Searching for the best lower bound from a fixed number of operators: two Zn–C σ bonds and one empty orbital of dimethylzinc

Dimethylzinc (C₂H₆Zn, SMILES C[Zn]C, with its heavy atoms numbered from the left). Bond lengths in Å: C1–Zn, Zn–C3 2.04. We keep 4 electrons in 5 delocalized RHF/def2-SVP orbitals, named by their main parts, and freeze the other 44. Filled in the mean field: 1 = σ(C1–Zn) + σ(Zn–C3), 2 = σ(C1–Zn) − σ(Zn–C3). Empty: 3 = p(Zn), 4 = σ*(C1–Zn) − σ*(Zn–C3), 5 = σ*(C1–Zn) + σ*(Zn–C3).

Let a_p and b_p remove an up and a down electron from orbital p, and E_pq = a_p†a_q + b_p†b_q. Then H = Σ h_pq E_pq + ½ Σ (pq|rs) (E_pq E_rs − δ_qr E_ps) is defined by these rounded integrals, with h_pq = h_qp and (pq|rs) = (qp|rs) = (rs|pq). Any others are set to zero. That can drop small repulsion integrals, apart from their mean field, which we add to h. With that and the rounding, this H is only a model of the active space. Energies are in millihartree.
h11 = −1409, h22 = −1346, h33 = −887, h44 = −951, h55 = −591, h14 = −23, h25 = −34
(11|11) = 352, (11|22) = 360, (11|33) = 296, (11|44) = 332, (11|55) = 318, (22|22) = 380, (22|33) = 277, (22|44) = 337, (22|55) = 327, (33|33) = 340, (33|44) = 293, (33|55) = 273, (44|44) = 329, (44|55) = 310, (55|55) = 301
(12|12) = 164, (13|13) = 33, (14|14) = 61, (15|15) = 36, (23|23) = 8, (24|24) = 75, (25|25) = 49, (34|34) = 43, (35|35) = 16, (45|45) = 89
(11|14) = 20, (11|25) = 12, (22|14) = 47, (22|25) = 33, (33|14) = −37, (33|25) = −29, (44|14) = 19, (44|25) = 21, (55|14) = 24, (55|25) = 19
(12|15) = 23, (12|24) = 92, (12|45) = 114, (13|34) = −36, (14|25) = 51, (15|24) = 40, (15|45) = 24, (23|35) = −10, (24|45) = 70

E₀ is the lowest energy of this finite-basis H for 4 electrons with total spin 0. ⟨H⟩ is linear in the moments γ_pq = ⟨E_pq⟩ and Γ(pq|rs) = ⟨E_pq E_rs⟩ − δ_qr γ_ps, the spin-free one- and two-electron reduced density matrices (RDMs). As H is real, we can take the state to be real, with γ_pq = γ_qp and Γ(pq|rs) = Γ(rs|pq) = Γ(qp|sr). Minimizing ⟨H⟩ over all values of the moments that meet a chosen set of necessary conditions is a semidefinite program, and gives a lower bound (the variational 2-RDM method, or bootstrap).

Our operators are the excitations E_pq, the triplet excitations M_pq = √6 b_p†a_q, the singlet pairs S_pq = b_q a_p + b_p a_q, the triplet pairs T_pq = √6 a_q a_p, the hole pairs S† and T†, and c_p = √2 a_p and c†. The square roots only clear fractions. Averaging a state over all directions of its spin leaves γ and Γ unchanged, so we always do so, for trial states too. Then γ and Γ determine the averages of our operators' products. Normal ordering gives
⟨E_pq†E_rs⟩ = δ_pr γ_qs + Γ(qp|rs)
⟨S_pq†S_rs⟩ = Γ(pr|qs) + Γ(ps|qr)
⟨T_pq†T_rs⟩ = Γ(pr|qs) − Γ(ps|qr)
For holes, add 2δ_pq w_rs + 2δ_rs w_pq − δ_ps w_rq − δ_rq w_ps to each Γ(pq|rs), where w = δ − γ.

The N-representability conditions that we impose are:
- Sum rules, two for the number of electrons and one for the total spin: Σ γ_pp = 4, Σ_r Γ(pq|rr) = 3γ_pq and Σ_r Γ(pr|rq) = 0.
- Box bounds: 0 ≤ γ_pp ≤ 2, 0 ≤ Γ(pp|qq) ≤ 4, and any other γ is within ±1 and Γ within ±2.
- ⟨A†A⟩ ≥ 0 for each single operator A above.
- The square O†O has ⟨O†O⟩ ≥ 0 for every real combination O of the operators in a chosen basis, so that their moment matrix ⟨A†B⟩ is positive semidefinite. It has a block for each type of operator, and the constant 1 counts as type E. Complete blocks give the P (S, T), Q (S†, T†) and G (E, M) conditions.

This H is small enough to diagonalize, so we do that first. To make a trial state, we take the main kets of the exact lowest state, and optimize and round their amplitudes. This trial state, which we don't normalize, gives an upper bound. In its kets, pq creates the singlet pair a_p†b_q† + a_q†b_p†, and pp creates a_p†b_p†.
ψ = 500|11 22⟩ − 49|11 44⟩ − 28|22 44⟩ + 24|12 45⟩ − 16|11 55⟩ − 15|22 33⟩ − 12|22 55⟩ − 6|14 22⟩ + 5|15 24⟩ + 4|44 55⟩ + 2|14 33⟩
Its energy is U ≈ −3688.237, and its correlation energy, counted from its first ket, is 22. The orbitals hold 1.98, 1.97, 0.00, 0.03 and 0.01 electrons, each rounded separately. By the gap we mean U minus the lower bound, and by a gain or loss a rise or fall of the lower bound. We also solve with complete blocks beforehand, and use that bound and E₀ to judge our progress and decide when to stop.

We start with these operators in the basis:
Complete blocks: M
The bound is then −3906.2.

We may add 11 operators, and want the smallest gap. We first choose them greedily. At each step we look for single operators or small groups that would rule out the current minimizer, and shortlist them, mainly by cheap estimates that use ψ. We try each candidate by solving again, and keep the one that raises the bound most per operator. Those that we show or work through are picked afterwards: the winner, and a sample that favours large gains and violations. Choices are made before rounding, and ties or very near ties are broken arbitrarily. Gains, losses and computed bounds follow from the rounded gaps, so a very small gain or loss shows as zero. Moments, matrix entries, weights and other diagnostics are each rounded from unrounded values, so they can disagree in the last digits, or show as zero when small. Numbers are computed in floating point unless they are called proved. Proved bounds are rounded outwards, and the windows between them come from the printed numbers, as do percentages. By the minimizer we mean the optimal moments, taken near their analytic centre if they aren't unique.

The dual solution is a certificate: it writes ⟨H⟩ as the bound plus nonnegative terms, such as weighted squares. A term's slack is its value in ψ, so the slacks add up to the gap and show where the bound, or ψ, falls short. In a tight certificate, an operator's square can therefore have a large weight only if the operator nearly annihilates ψ. A certificate's split into squares isn't unique, so squares that we quote in different places can come from different splits. If a square averages to −v at the minimizer, forcing it up to zero should raise the bound by about kv²/2, where k is its stiffness. A new operator often gains more than that, since it allows other squares too. One extra solve gives the stiffness of every square: 1/k = gᵀ(∇²Φ)⁻¹g, where g is the gradient of that average with respect to the independent moments, and Φ = −μ Σ log det is the interior-point solver's barrier, summed over the blocks and scalar inequalities, at the central path's point with μ = gap/200.

Step 1. The gap is 218.0. We try 22 candidates, and show 14.
(a) The minimizer has Γ(12|45) = −1.43 (−0.02 in ψ; coefficient 228 in ⟨H⟩, counting every term with this moment), Γ(15|42) = 0.99 (0.01 in ψ; coefficient 80 in ⟨H⟩), Γ(11|44) = 0, Γ(14|41) = 0, Γ(22|55) = 0.01 and Γ(25|52) = 0.01. For O = T14 + T25,
⟨O†O⟩ = [Γ(11|44) − Γ(14|41)] + [Γ(22|55) − Γ(25|52)] + 2[Γ(12|45) − Γ(15|42)] = 0.00 + 0.00 − 4.84 = −4.84, against 0.02 in ψ.
Adding T14 and T25 would give the enlarged matrix the lowest eigenvalue −2.4, whose eigenvector's square has stiffness 80, which suggests a gain of 230, except that a gain can't exceed the gap. They gain 120.0.
(b) The minimizer has Γ(11|22) = 1.48 (3.92 in ψ) and Γ(12|24) = −0.76 (0.02 in ψ; coefficient 184 in ⟨H⟩). For A = S24† and B = S12†,
⟨A†A⟩ = 2 − γ22 − γ44 + Γ(22|44) + Γ(24|42) = 0.22
⟨A†B⟩ = −γ14 + Γ(12|24) + Γ(14|22) = −1.02, ⟨B†B⟩ = 2 − γ11 − γ22 + Γ(11|22) + Γ(12|21) = 0.71
So O = A + 0.8B has ⟨O†O⟩ = −1.0, against 0.01 in ψ.
Adding S12† and S24† would give eigenvalue −0.59 and stiffness 540, so we expect 94. They gain 36.8.
(c) The minimizer has Γ(13|43) = 0.41 (0.00 in ψ; coefficient −72 in ⟨H⟩), Γ(23|53) = 0.22 (0.00 in ψ; coefficient −20 in ⟨H⟩) and Γ(33|33) = 0. For O = S14 − S33 + 0.7 S25,
⟨O†O⟩ = [Γ(11|44) + Γ(14|41)] + 2Γ(33|33) + 0.49[Γ(22|55) + Γ(25|52)] − 4Γ(13|43) + 1.4[Γ(12|45) + Γ(15|42)] − 2.8Γ(23|53) = 0.00 + 0.00 + 0.01 − 1.64 − 0.62 − 0.62 = −2.87, against 0.01 in ψ.
Adding S14, S25 and S33 would give eigenvalue −1.1 and stiffness 450, so we expect 272, except that a gain can't exceed the gap. They gain 114.7.
Gains from other candidates: E12, E21 and E45 → 182.5; E12 and E45 → 137.3; E12, E45 and E54 → 155.9; E13, E31 and E43 → 69.8; E13, E34 and E43 → 83.8; E21 and E45 → 122.3; E21 and E54 → 99.1; S13 and S34 → 80.0; S14 and S33 → 56.8; T15 and T24 → 121.5; T14† and T25† → 52.3.
We keep E12 and E45. Since E12 puts an electron into the nearly full orbital 1, it nearly annihilates ψ, and its square averages to only 0.024 there. The new certificate has E12 in the square of E45 + 0.96 E12, with weight 78, and its cross terms with E12 supply 149 of the coefficient 228 of Γ(12|54) in ⟨H⟩.

Step 2. The gap is 80.7. We try 22 candidates, and show 7.
(a) The minimizer has Γ(12|45) = −0.52 (−0.02 in ψ; coefficient 228 in ⟨H⟩), γ11 = 1.19 (1.98 in ψ), γ55 = 0.22, Γ(12|21) = −1.00 and Γ(45|54) = 0.03. For O = E21 + E45,
⟨O†O⟩ = [γ11 + Γ(12|21)] + [γ55 + Γ(45|54)] + 2Γ(12|45) = 0.19 + 0.25 − 1.04 = −0.60, against 0.012 in ψ.
Adding E21 would give eigenvalue −0.48 and stiffness 210, so we expect 24. It gains 45.2.
(b) The minimizer has Γ(12|24) = −0.83 (0.02 in ψ; coefficient 184 in ⟨H⟩), γ14 = −0.03, γ44 = 0.65 and Γ(24|42) = −0.20. For O = E21 + 0.9 E24,
⟨O†O⟩ = [γ11 + Γ(12|21)] + 0.81[γ44 + Γ(24|42)] + 1.8[γ14 + Γ(12|24)] = 0.19 + 0.36 − 1.55 = −1.00, against 0.05 in ψ.
Adding E21 and E24 would give eigenvalue −0.92 and stiffness 130, so we expect 55. They gain 55.2, and separately they gain 45.2 and 13.2.
Gains from other candidates: E21, E24 and E42 → 55.8; E24 → 13.2; E42 → 10.5; S14, S25 and S33 → 41.8; S12† and S24† → 20.5.
We keep E21. Since E21 puts an electron into the nearly full orbital 2, it nearly annihilates ψ, and its square averages to only 0.035 there. The new certificate has E21 in the square of E45 + 0.78 E21 + 0.7 E12, with weight 124, and its cross terms with E21 supply 193 of the coefficient 228 of Γ(12|45) in ⟨H⟩.

In tables, O combines the new operators, and perhaps some already in the basis, so that its square has a negative average at the minimizer.

Steps 3 to 8, showing only what we keep:
step | gap | add | O | ⟨O†O⟩ | in ψ | gain
3 | 35.5 | E24 | E24 + 0.8 E21 | −0.31 | 0.043 | 10.0
4 | 25.52 | S14, S25 | S25 + 0.7 S14 | −0.12 | 0.001 | 9.64
5 | 15.88 | E54 | E45 + 0.9 E12 + 0.7 E21 + 0.7 E54 | −0.044 | 0.0055 | 2.70
6 | 13.18 | S33 | S33 − 0.6 S14 | −0.045 | 0.0095 | 1.39
7 | 11.79 | S11, S44 | S33 + 0.5 S44 + 0.1 S11 | −0.073 | 0.017 | 2.64
8 | 9.15 | S22 | S33 + 0.5 S44 + 0.1 S11 + 0.1 S22 | −0.040 | 0.018 | 1.30

With 11 operators added, the bound is −3696.09 and the gap is 7.85.

Later choices can make earlier ones redundant, so we next try swaps. We take out each of the added operators in turn, try up to 20 likely others in its place, and list the best of them. For up to seven rounds we make the best swap, unless it gains very little. After the first round, a table may show only the best swap and a random sample of the others.

Swap 1. The gap is 7.85.
Terms with most slack, taking at most one from each block: the square of M45 − 0.95 M12 + 0.48 M24 + 0.11 M21 + … with weight 39 has 2.2; the square of E45 + 0.9 E21 + 0.66 E12 + 0.38 E54 + … with weight 121 has 0.9.
take out | gap without it | put in | gap then
E12 | 15.90 | S55 | 15.23
E21 | 17.04 | E15 | 16.31
E24 | 8.67 | S55 | 8.07
E45 | 16.41 | S55 | 14.42
E54 | 10.53 | S55 | 8.86
S11 | 10.12 | S55 | 9.82
S14 | 16.40 | S55 | 12.36
S22 | 9.15 | E42 | 8.91
S25 | 15.75 | S55 | 12.33
S33 | 11.82 | S55 | 11.21
S44 | 10.48 | E15 | 10.14
These swaps would gain very little, if anything, so we stop.

A greedy search favours the blocks that it has already opened. So for each block that lacks more than 5 operators at the start, we also try filling it first, and using the others only once it stops gaining. In both stages we undo any last steps that gain little per operator. These are the operators picked, with the gap after each:
Block E first: E12 and E45 → 80.7; E21 → 35.5; E24 → 25.52; E54 → 22.53; E14, E25 and E41 → 13.18; E15 → 11.36; E42 → 9.70; E52 → 6.87.
Block S first: S12 and S45 → 123.7; S24 → 99.7; S15 → 68.8; S14 and S33 → 55.1; S25 → 48.0; S11, S22, S44 and S55 → 30.1.
Block S† first: S11†, S22†, S33† and S44† → 141.3; S55† → 114.3; S14† and S25† → 66.4; S12†, S24† and S45† → 60.1; S15† → 57.0.
Block T first: T15 and T24 → 96.5; T45 → 94.5; T13 and T34 → 90.4; S14 and S25 → 47.1; S33 → 33.6; E12, E21 and E45 → 17.51.
Block T† first: T14† and T25† → 165.7; T12†, T15† and T24† → 157.6; E12, E21 and E45 → 35.5; E24 → 25.48; S14 and S25 → 15.88.
We also try a beam search, with a tighter shortlist. It extends each basis by only its most promising candidates, and keeps the best four such bases of each size, counting those with equal gaps as one. It picks these, with the gap after each: E21 and E45 → 95.7; E12, E24 and E54 → 22.53; E15 → 20.28; E14, E25 and E41 → 11.36; E42 → 9.70; E52 → 6.87.

We can also work downwards, by completing blocks and then repeatedly dropping the new operators that the certificate needs least, until few enough are left:
blocks completed | new operators | gap with them all | left after pruning | gap
E | 26 | 4.65 | E12, E14, E15, E21, E24, E25, E41, E42, E45, E52, E54 | 6.87
all | 86 | 0.870 | E12, E14, E21, E24, E25, E41, E45, E54, S11, S33, S44 | 9.92
We also try completing block S or block S†, but even that doesn't beat the greedy choice, so we don't prune them.

The best choice that we kept is E12, E14, E15, E21, E24, E25, E41, E42, E45, E52 and E54, with a gap of 6.87 against the greedy 7.85. It has 5 operators in common with the greedy choice.

Completing every block, which gives all of P, Q and G, would leave a gap of 0.870. Adding the T1 and T2 conditions as well, ⟨O†O + OO†⟩ ≥ 0 for every cubic O, would leave 0.102.

The sum-of-squares certificate for the conditions that we chose, rounded to rational numbers and verified in exact arithmetic, proves E₀ ≥ −3695.11. These are some of its main squares:
weight | operator | slack
196 | E45 + 0.87 E12 + 0.58 E21 + 0.54 E24 + … | 0.7
120 | E25 + 0.65 E14 + 0.1 E41 + 0.09 E52 | 0.1
72 | M15 + 0.48 M24 − 0.16 M45 − 0.12 M54 + … | 0.6
66 | M14 + 0.79 M25 − 0.28 M44 − 0.27 M22 + … | 0.4
50 | E24 + 0.77 E15 − 0.35 E12 − 0.16 E54 + … | 0.4
44 | M24 + 0.38 M45 − 0.37 M21 − 0.12 M42 + … | 0.6
To see why E25 and E41 go together, note that E25|12 45⟩ = −E41|11 22⟩ and E25|15 24⟩ = −E41|11 22⟩. In ψ, |12 45⟩, |15 24⟩ and |11 22⟩ have amplitudes 24, 5 and 500, so they cancel in E25 + 0.058 E41. Its square averages to 0.0021 in ψ, against 0.0087 for E25 alone.
Note that M24|11 44⟩ = −M42|11 22⟩. These kets have amplitudes −49 and 500 in ψ, so they cancel in M24 − 0.098 M42. Its square averages to 0.014 in ψ, against 0.070 for M24 alone.

With the trial state, we have proved −3695.11 ≤ E₀ ≤ −3688.23, a window of 6.88, or 31% of ψ's correlation energy. Our earlier diagonalization gave E₀ ≈ −3688.34, so the lower bound is off by 6.77 and the upper by 0.11.